Bounds on ground-state correlations in the infinite-U Hubbard model on the three-leg ladder at n = 1/3

Spin-½ electrons move on an infinite one-dimensional lattice with sites A, B and C in each cell, and the operators c are projected so that no site is doubly occupied. Each cell's bonds, with the far end's cell offset in brackets, are of three types:
  α (legs): A–A(1), C–C(1)
  β (legs): B–B(1)
  γ (rungs): A–B, B–C
Coordination numbers are 3 for A and C, and 4 for B.

  H = −Σ_bonds t T_ij,

with T_ij = Σ_σ (c†_iσ c_jσ + h.c.) and n_i = n_i↑ + n_i↓. Here t = 1. There are n = 1/3 electrons per site, or 1 per cell, and e is the ground-state energy per site. What can be proved about ⟨S(B0)·S(B1)⟩ and ⟨n(A0)⟩, with S_i the spin at i, and about other local means, in any ground state averaged over the translations and point symmetries of H? Sites are named by position, so B1 is site B of cell 1.

Bounds and proved ranges are rounded outwards (lower ends down, upper ends up), and a tiny safety margin can shift even round values. Percentages and ratios come from the printed numbers.

Averaging also over spin rotations changes none of the means bounded here. The state's expectation values (moments) have the given density, and obey four more kinds of constraint. Minimizing and maximizing a mean over all symmetric moments that do so is a semidefinite program, whose dual certifies the range.

Positivity: ⟨O†O⟩ ≥ 0 for every O on one bond, and for all linear combinations of the following. Operators are taken from windows: those of radius 0 to 4, counted in bonds, around the sites A0 B0 hold 2, 7, 13, 19 and 25 sites. The largest supplies c_i. That of radius 1 supplies S_i; n_i; c†_i c_j; c_i c_j; ñ_i c_j; S_i c_j; S_i S_j; S_i c_l. Here a pair i, j is a bond; l is two bonds from i; ñ_i = n_i − 2/3. Adjoints and all spin components are included. Positivity is also imposed for all O on the sites A0 B0 A1 B1. These involve 691 moments and give e ≥ −0.8071.

Energy: a ground state lies below every trial state. Uncorrelated sites, filled at random, have energy 0. A Fermi sea with one fixed spin direction on each site (a net spin of 0.17 per site) gives e ≤ −0.6869. Matrix-product states of bond dimension 16, 40 and 100 give e ≤ −0.7244, −0.7414 and −0.7474. So the moments' energy is held below −0.7474.

Stationarity: ⟨[H, O]⟩ = 0 for every number-conserving O. A search among O of low degree gave ten independent equations with no new moments, raising the bound to −0.8068. An example follows. We write S_ij = ½ c†_i σ c_j + h.c. (σ being the Pauli matrices).
O = Σ_σ c†_iσ c_jσ − h.c., with i = B0, j = A0, gives after merging equivalent terms
  −2⟨n(A0)⟩ + 2⟨n(B0)⟩ − ⟨T(A0,C0)⟩ + 0.5⟨n(B0) T(A0,C0)⟩ − 2⟨S(B0)·S(A0,C0)⟩ − ⟨n(A0) T(B0,A1)⟩ + 4⟨S(A0)·S(B0,A1)⟩ + ⟨n(B0) T(A0,B1)⟩ − 4⟨S(B0)·S(A0,B1)⟩ = 0.
From the best trial state's unrounded means these terms are about −0.6545, 0.6910, −0.1682, −0.0003, 0.0956, −0.0422, −0.1702, 0.0598 and 0.1890, which cancel to four decimals. Without stationarity, the moments found at the lowest and highest ⟨S(B0)·S(B1)⟩ make it 0.58 and 0.14.

Stability: the state is a ground state of H − μN for some chemical potential μ, so ⟨O†[H − μN, O]⟩ ≥ 0. This is imposed for linear combinations of one-site operators from the window of radius 1. Since μ is unknown, they have to conserve N. For Hermitian O it is the sum rule ⟨[O, [H, O]]⟩ ≥ 0:
  O = n(B0) gives 2⟨T(A0,B0)⟩ + 2⟨T(B0,B1)⟩ ≥ 0.

The table has the proved ranges as constraints are added, and then as some are weakened again.
constraints | ⟨S(B0)·S(B1)⟩ | ⟨n(A0)⟩ | seconds
single bonds and energy | −0.434 to 0.145 | 0.126 to 0.497 | <0.1
positivity and energy | −0.133 to 0.045 | 0.233 to 0.421 | 4
+ stationarity | −0.108 to 0.040 | 0.276 to 0.385 | 4
+ stability | −0.108 to 0.040 | 0.276 to 0.385 | 4
all four, with the mean-field ceiling −0.6869 | −0.149 to 0.061 | 0.247 to 0.414 | 4
no energy ceiling | −0.335 to 0.140 | 0.119 to 0.501 | 3
no energy ceiling and no stability | −0.335 to 0.140 | 0.119 to 0.501 | 3
For ⟨S(B0)·S(B1)⟩, stationarity narrows the range by 17%. With no ceiling it is 3.2 times as wide. For ⟨n(A0)⟩, stationarity narrows the range by 42%. With no ceiling it is 3.5 times as wide.

With all constraints, the proved ranges are these, beside uncertified values.
mean | bonds apart | proved range | best trial state | mean field
⟨n(A0)⟩ | 0 | 0.276 to 0.385 | 0.327 | 0.346
⟨n(B0)⟩ | 0 | 0.230 to 0.447 | 0.345 | 0.308
⟨T(A0,A1)⟩ | 1 | 0.330 to 0.612 | 0.460 | 0.447
⟨T(A0,B0)⟩ | 1 | 0.253 to 0.613 | 0.454 | 0.435
⟨T(B0,B1)⟩ | 1 | 0.229 to 0.608 | 0.415 | 0.298
⟨T(A0,C0)⟩ | 2 | −0.287 to 0.527 | 0.168 | −0.077
⟨T(A0,B1)⟩ | 2 | 0.183 to 0.383 | 0.304 | 0.211
⟨S(B0)·S(B1)⟩ | 1 | −0.108 to 0.040 | −0.025 | 0.018
⟨S(A0)·S(A1)⟩ | 1 | −0.066 to 0.027 | −0.015 | 0.018
⟨S(A0)·S(B0)⟩ | 1 | −0.075 to 0.027 | −0.025 | 0.015
⟨S(B0)·S(B2)⟩ | 2 | −0.176 to 0.077 | −0.003 | 0.023
⟨n(A0) n(A1)⟩ | 1 | 0.002 to 0.119 | 0.061 | 0.070
⟨n(A0) n(B0)⟩ | 1 | 0.013 to 0.142 | 0.072 | 0.059
⟨n(B0) n(B1)⟩ | 1 | 0.000 to 0.208 | 0.087 | 0.072
⟨n(A0) n(C0)⟩ | 2 | 0.000 to 0.231 | 0.102 | 0.118
⟨n(A0) n(B1)⟩ | 2 | 0.034 to 0.182 | 0.104 | 0.095

The sign of the spin correlation is left open for ⟨S(B0)·S(B1)⟩, ⟨S(A0)·S(A1)⟩, ⟨S(A0)·S(B0)⟩ and ⟨S(B0)·S(B2)⟩. The ranges exclude none of the mean-field values. The energy itself is known to 7.9% of the 0.7474 gained over the uncorrelated sites: −0.8068 ≤ e ≤ −0.7474.